Stretching zero-point energy of HSrCl

Consider the 2 bonds of HSrCl, leaving out all other motion: 1 is Sr–Cl (2.620 Å, a = 1.24 Å⁻¹); 2 is Sr–H (2.154 Å, a = 1.01 Å⁻¹). With Δrᵢ a bond's extension and aᵢ its Morse parameter, let xᵢ = aᵢΔrᵢ ∈ ℝ, pᵢ = −i∂/∂xᵢ and yᵢ = 1 − exp(−xᵢ). Wilson's kinetic matrix and B3LYP/def2-TZVPP force constants, rounded and without couplings under 0.4%, give symmetric matrices g and f. In cm⁻¹, H = p·gp + y·fy, with

p·gp = 1.04p₁² + 17.3p₂² − 0.31p₁p₂,
y·fy = 20200y₁² + 21700y₂² + 2900y₁y₂.

Bound its lowest eigenvalue E. All claims are about this model, not about experiment.

Bounds, including any figure marked "at least" or "at most", are rounded outwards (lower ones down, upper ones up); within lower bounds, ε and d·η/2 are rounded up, and the bonds' energies down. The percentages below come from the printed numbers.

Uncoupled, each bond would be a Morse oscillator with energy √(gᵢᵢfᵢᵢ) − gᵢᵢ/4, in all 144.6814 + 608.3821 = 753.0635. Since |2gᵢⱼpᵢpⱼ| ≤ ε(gᵢᵢpᵢ² + gⱼⱼpⱼ²) for ε = |gᵢⱼ|/√(gᵢᵢgⱼⱼ), and likewise for f, paying for the cross terms leaves the shares (0.963, 0.963) of the gᵢᵢ and (0.93, 0.93) of the fᵢᵢ. So E ≥ 136.91 + 575.67 = 712.58, and with one quantum in bond 1 the next level is at least 984.91.

Completing a square with any vector field F(x) gives p·gp ≥ div F − F·g⁻¹F. Take F = N(y − η) for a matrix N with diagonal d, so that div F = Σdᵢ(1 − yᵢ), and put η = f⁻¹d/2. What remains is a quadratic form, and

E ≥ tr N − d·η/2 whenever f − Nᵀg⁻¹N ⪰ 0.

For N = diag(139.9, 606.9) that matrix has the pivots 1360, 1.08, and E ≥ 746.8 − 4.37. The choice N = √(gf) makes the matrix vanish. Its trace is half the sum of the harmonic frequencies 289.1, 1224.9, which before their rounding is at least 756.9920. It has d = (144.41, 612.58) and η = (0.00257, 0.0139), whose unrounded values give d·η/2 ≤ 4.4564. A rounded version that passes the test exactly is N = [144.41, −2.45; 29, 612.58], which gives 752.5336.

From above, take the product of exp(−bᵢ(1 − mᵢ)xᵢ + bᵢyᵢ), with b = (139.4, 35.42) and means ⟨y⟩ = m = (0.00259, 0.0139). Its energy is 374.425 (kinetic) + 374.332 (variances) + 4.433 (m·fm). Ritz's method multiplies it by polynomials in y. Each distance below is to the best opposite bound, 752.536792 or 752.536796, relative to the anharmonic correction 4.4564.

method | bound | distance | time
N diagonal | ≥ 742.43 | 227% | 20 ms
N full (4 entries) | ≥ 752.5356 | 0.027% | 2 ms
degree 0 (1 function) | ≤ 753.19 | 15% | 10 ms
degree 2 (6 functions) | ≤ 752.5444 | 0.17% | 10 ms
degree 4 (15 functions) | ≤ 752.536827 | 0.00079% | 10 ms
degree 6 (28 functions) | ≤ 752.536796 | 9.0×10⁻⁵% | 10 ms

Temple's inequality, with the variance 0.0007984 at degree 6 and the next level's bound 984.91, gives E ≥ 752.536792. That beats the full N. So 752.536792 ≤ E ≤ 752.536796 for HSrCl, and the uncoupled value is too high by at least 0.52.

Relative to the diagonal, bonds 1 and 2 are coupled by −0.037 in g and 0.069 in f, and their y's have correlation −0.042 in the Ritz state. Ignoring it costs at most 11 from below (N diagonal) and at most 0.66 from above (a product).

For other masses, recalculate the full N, and the Ritz value at degree 6 with b and m adapted to the new g. A deuteron on bond 2 makes g₂₂ = 8.78 and 578.2849 ≤ E ≤ 578.2863.

Gaps and ratios use the printed bounds unless stated. Intermediate decimals and uncertified values are each rounded from full precision. The final lower bound is from Temple's inequality. The rounded N that is printed proves less.